Stability against breakup of charges (−1, −1, +2, +1) of masses (3, 2, 1, 1)

Four point charges move in continuous three-dimensional space, with H = Σ pᵢ²/2mᵢ + Σᵢ<ⱼ qᵢqⱼ/rᵢⱼ and ħ = 1. Particles 1 to 4 have charges −1, −1, +2, +1 and masses 3, 2, 1, 1. E is the bottom of the spectrum, at zero total momentum. Labels such as 13 name groups of particles. Is there a bound state, and by how much?

All bounds are rounded outwards (lower ones down, upper ones up). Percentages come from the printed numbers and, except the first trial function's, are rounded down.

By the HVZ theorem the continuum starts at the lowest breakup into two fragments. A trial energy proves binding only against lower bounds on those. A fragment with no attraction counts as 0, and a pair with attraction −g/r and ν = 1/mᵢ + 1/mⱼ has −g²/(2ν). Triples are bounded below by a verified local energy (Barta) or by their pairs. Upper bounds come from Gaussians or from their own breakups. Rounded outwards:
13: g = 2, ν = 4/3, energy −1.5
14: g = 1, ν = 4/3, energy −0.375
23: g = 2, ν = 1.5, energy [−1.3333334, −1.3333333]
24: g = 1, ν = 1.5, energy [−0.3333334, −0.3333333]
123: [−2.1698600, −2.1655452], at least 44% below its pair 13
124: [−0.3838600, −0.3813438], at least 1.6% below its pair 14
134: [−1.5028000, −1.5000000], not shown to be below its pair 13
234: [−1.3351500, −1.3333333], not shown to be below its pair 23

The breakups are:
fragments | their charges | energy
123 + 4 | 0, +1 | [−2.1698600, −2.1655452]
13 + 24 | +1, 0 | [−1.8333334, −1.8333333]
14 + 23 | 0, +1 | [−1.7083334, −1.7083333]
134 + 2 | +2, −1 | [−1.5028000, −1.5000000]
234 + 1 | +2, −1 | [−1.3351500, −1.3333333]
124 + 3 | −1, +2 | [−0.3838600, −0.3813438]
12 + 34 | −2, +3 | 0
The lowest is 123 + 4.

A first trial function is exp(−Σ aᵢⱼrᵢⱼ²), with a₁₃ = 0.51, a₁₄ = 0.0011, a₂₃ = 0.27, a₂₄ = 8.5×10⁻⁴ and the rest zero. Its kinetic energy is (3/2)Σaν ≈ (3/2)(0.51 × 4/3 + 0.0011 × 4/3 + 0.27 × 1.5 + 8.5×10⁻⁴ × 1.5) ≈ 1.632. Each ⟨1/r⟩ is √(8/(πΩ)), where Ω is the pair's resistance in a network of conductances aᵢⱼ: Ω₁₂ = 5.649, Ω₁₃ = 1.959, Ω₁₄ = 513.9, Ω₂₃ = 3.697, Ω₂₄ = 514.6, Ω₃₄ = 514.1. The potential energy is 0.6714 − 2 × 1.140 − 0.07039 − 2 × 0.8299 − 0.07035 + 2 × 0.07038 ≈ −3.268. The total, about −1.636, is 25% short of −2.1698600.

Sums of such Gaussians, with every aᵢⱼ locally optimized as a random search adds terms, under a growing cap on their widths, give in ball arithmetic the upper bounds U. Margins are relative, and rounded down.
Gaussians | U | margin below −2.1698600 | below −2.1655452 (no proof) | seconds
1 | −1.74377 | −19.7% | −19.5% | 0.04
3 | −2.06817 | −4.69% | −4.50% | 0.1
8 | −2.15160 | −0.842% | −0.644% | 0.4
20 | −2.1646422 | −0.241% | −0.0417% | 0.9
60 | −2.1654782 | −0.202% | −0.00310% | 1.9
200 | −2.1655406 | −0.200% | −2.13×10⁻⁴% | 7.6

The best U stays 4.6×10⁻⁶ above the fragments' upper bound, with ⟨r₂₄⟩ = 180 in the last trial state. So no binding is found, though these bounds don't exclude it. A separate splitting of H into triples gives E ≥ −2.2478, so the binding energy is at most 0.0823.